Bottom of the lowest band, from local energies, in a body-centred cubic lattice with space group Im3̄m

A particle in the infinite continuum has H = −∇² + V, where

V = 5 C₁ + 2.5 C₂
C₁ = cos 2x + cos 2y + cos 2z
C₂ = cos 3x cos y + cos 3x cos z + cyclic

Lengths are in units of a/2π and energies of (2πħ/a)²/2m, for a cube of side a. Reciprocal vectors G = (h, j, l) have integer entries with h + j + l even, and |G|² = h² + j² + l². Bound the least energy E₀, which is measured from V's mean. “+ cyclic” adds the two images, under x → y → z → x, of all the terms before it in its sum.

Bounds are rounded outwards (lower ones down, upper ones up). Percentages come from the printed numbers.

Term by term V ≥ −(5×3 + 2.5×6) = −30, and subdividing the cell proves V ≥ v = −16. To improve on E₀ ≥ −16, write H = (∇ + ∇S)†·(∇ + ∇S) + ε, with S real and periodic. Here ε = V + ∇²S − |∇S|² is the local energy of exp(−S). The first term is nonnegative and annihilates exp(−S), so min ε ≤ E₀ ≤ max ε (Barta).

Build S from C₁ and C₂. Each symmetrized wave C below has −∇²C = tC, so its coefficient in ∇Cᵢ·∇Cⱼ is that in CᵢCⱼ times (tᵢ + tⱼ − t)/2.

wave | t | size at most
C₁ | 4 | 3
C₂ | 10 | 6
C₃ = cos(x + y) + cos(x − y) + cyclic | 2 | 6
C₄ = cos(2x + 2y) + cos(2x − 2y) + cyclic | 8 | 6
C₅ = cos 3x cos 2y cos z + cos 3x cos y cos 2z + cyclic | 14 | 6
C₆ = cos 4x + cos 4y + cos 4z | 16 | 3
C₇ = cos(3x + 3y) + cos(3x − 3y) + cyclic | 18 | 6
C₈ = cos 4x cos 2y + cos 4x cos 2z + cyclic | 20 | 6
C₉ = cos 3x cos 3y cos 2z + cyclic | 22 | 3
C₁₀ = cos 5x cos y + cos 5x cos z + cyclic | 26 | 6
C₁₁ = cos 4x cos 3y cos z + cos 4x cos y cos 3z + cyclic | 26 | 6
C₁₂ = cos(4x + 4y) + cos(4x − 4y) + cyclic | 32 | 6
C₁₃ = cos 6x + cos 6y + cos 6z | 36 | 3
C₁₄ = cos 6x cos y cos z + cyclic | 38 | 3
C₁₅ = cos 6x cos 2y + cos 6x cos 2z + cyclic | 40 | 6

C₁² = 3/2 + C₄ + (1/2) C₆, so |∇C₁|² = 6 − 2 C₆
C₁C₂ = (1/2) C₃ + (1/2) C₂ + C₅ + (1/2) C₇ + (1/2) C₁₀, so ∇C₁·∇C₂ = 3 C₃ + C₂ − C₇ − 3 C₁₀
C₂² = 3/2 + (1/2) C₃ + (1/2) C₁ + (1/4) C₄ + C₅ + (1/2) C₇ + (1/2) C₈ + C₉ + C₁₁ + (1/4) C₁₂ + (1/2) C₁₃ + C₁₄ + (1/4) C₁₅, so |∇C₂|² = 15 + (9/2) C₃ + 4 C₁ + (3/2) C₄ + 3 C₅ + (1/2) C₇ − C₉ − 3 C₁₁ − (3/2) C₁₂ − 4 C₁₃ − 9 C₁₄ − (5/2) C₁₅

For S = s₁C₁ + s₂C₂, ε has mean −6 s₁² − 15 s₂², and its terms include C₁ times 5 − 4 s₁ − 4 s₂² and C₂ times 2.5 − 10 s₂ − 2 s₁s₂.

The coefficients 1.25 and 0.25 would make ∇²S cancel V. Tuned for a term-by-term estimate, S = 0.05 C₁ + 0.2 C₂ gives
ε = −0.615 + 4.64 C₁ + 0.48 C₂ − 0.24 C₃ − 0.06 C₄ − 0.12 C₅ + 0.005 C₆ + 0.04 C₉ + 0.06 C₁₀ + 0.12 C₁₁ + 0.06 C₁₂ + 0.16 C₁₃ + 0.36 C₁₄ + 0.1 C₁₅.
The waves add up to at most 23.055 in size, so E₀ ≥ −23.67, which is no better than v.

Tuned for the true minimum, S = 0.54 C₁ + 0.16 C₂ gives
ε = −2.1336 + 2.7376 C₁ + 0.7272 C₂ − 0.6336 C₃ − 0.0384 C₄ − 0.0768 C₅ + 0.5832 C₆ + 0.16 C₇ + 0.0256 C₉ + 0.5184 C₁₀ + 0.0768 C₁₁ + 0.0384 C₁₂ + 0.1024 C₁₃ + 0.2304 C₁₄ + 0.064 C₁₅.
At (π/2, π/2, π/2), ε ≈ −8.52, and subdivision proves −8.59 ≤ ε ≤ 14.0 everywhere.

Since min ε is concave in S, it can be maximized numerically, and then proved by subdivision. The listed waves join S in order of their terms' sizes in the last ε above. The shortfall is measured from the upper end of −6.967 ≤ E₀ ≤ −6.966, which Ritz's method and a Schur complement give in 774 fully symmetric functions (the ground state is positive, so it has that symmetry).

waves in S | rounded coefficients of C₁, C₂ | E₀ ≥ | relative shortfall | time
C₁ and C₂ | 0.54, 0.17 | −8.58 | 23% | 2.5 s
+ C₃, C₁₀ | 0.66, 0.19 | −8.08 | 16% | 0.7 s
+ C₆, C₇, C₁₄ | 0.76, 0.16 | −7.53 | 8.1% | 0.8 s
+ C₄, C₅, C₈, C₉, C₁₁, C₁₂, C₁₃, C₁₅ | 0.91, 0.085 | −7.19 | 3.2% | 1.2 s

Second-order perturbation theory gives −5²×(3/2)/4 − 2.5²×(3/2)/10 ≈ −10.31, which is provably too low, by about 48% of |E₀|.

Scale V by λ, and compare the first row's bound and relative shortfall with those of the Schur complement on the 6 functions of least t, which lowers λV among the rest to a floor proved afresh for each λ. Barta's bounds use the unrounded coefficients.

λ | E₀ at most | floor of λV | rounded coefficients in S | Barta | Schur
0.25 | −0.6160 | −3.99 | 0.22, 0.057 | −1.143 (86%) | −0.6194 (0.55%)
1 | −6.966 | −16 | 0.54, 0.17 | −8.58 (23%) | −8.73 (25%)
4 | −44.2 | −63.8 | 1.1, 0.42 | −46.8 (5.9%) | −67.0 (52%)
16 | −212.7 | −256 | 2.3, 0.97 | −217.8 (2.4%) | −312 (47%)

Barta's bound is the higher only at λ = 1, 4 and 16.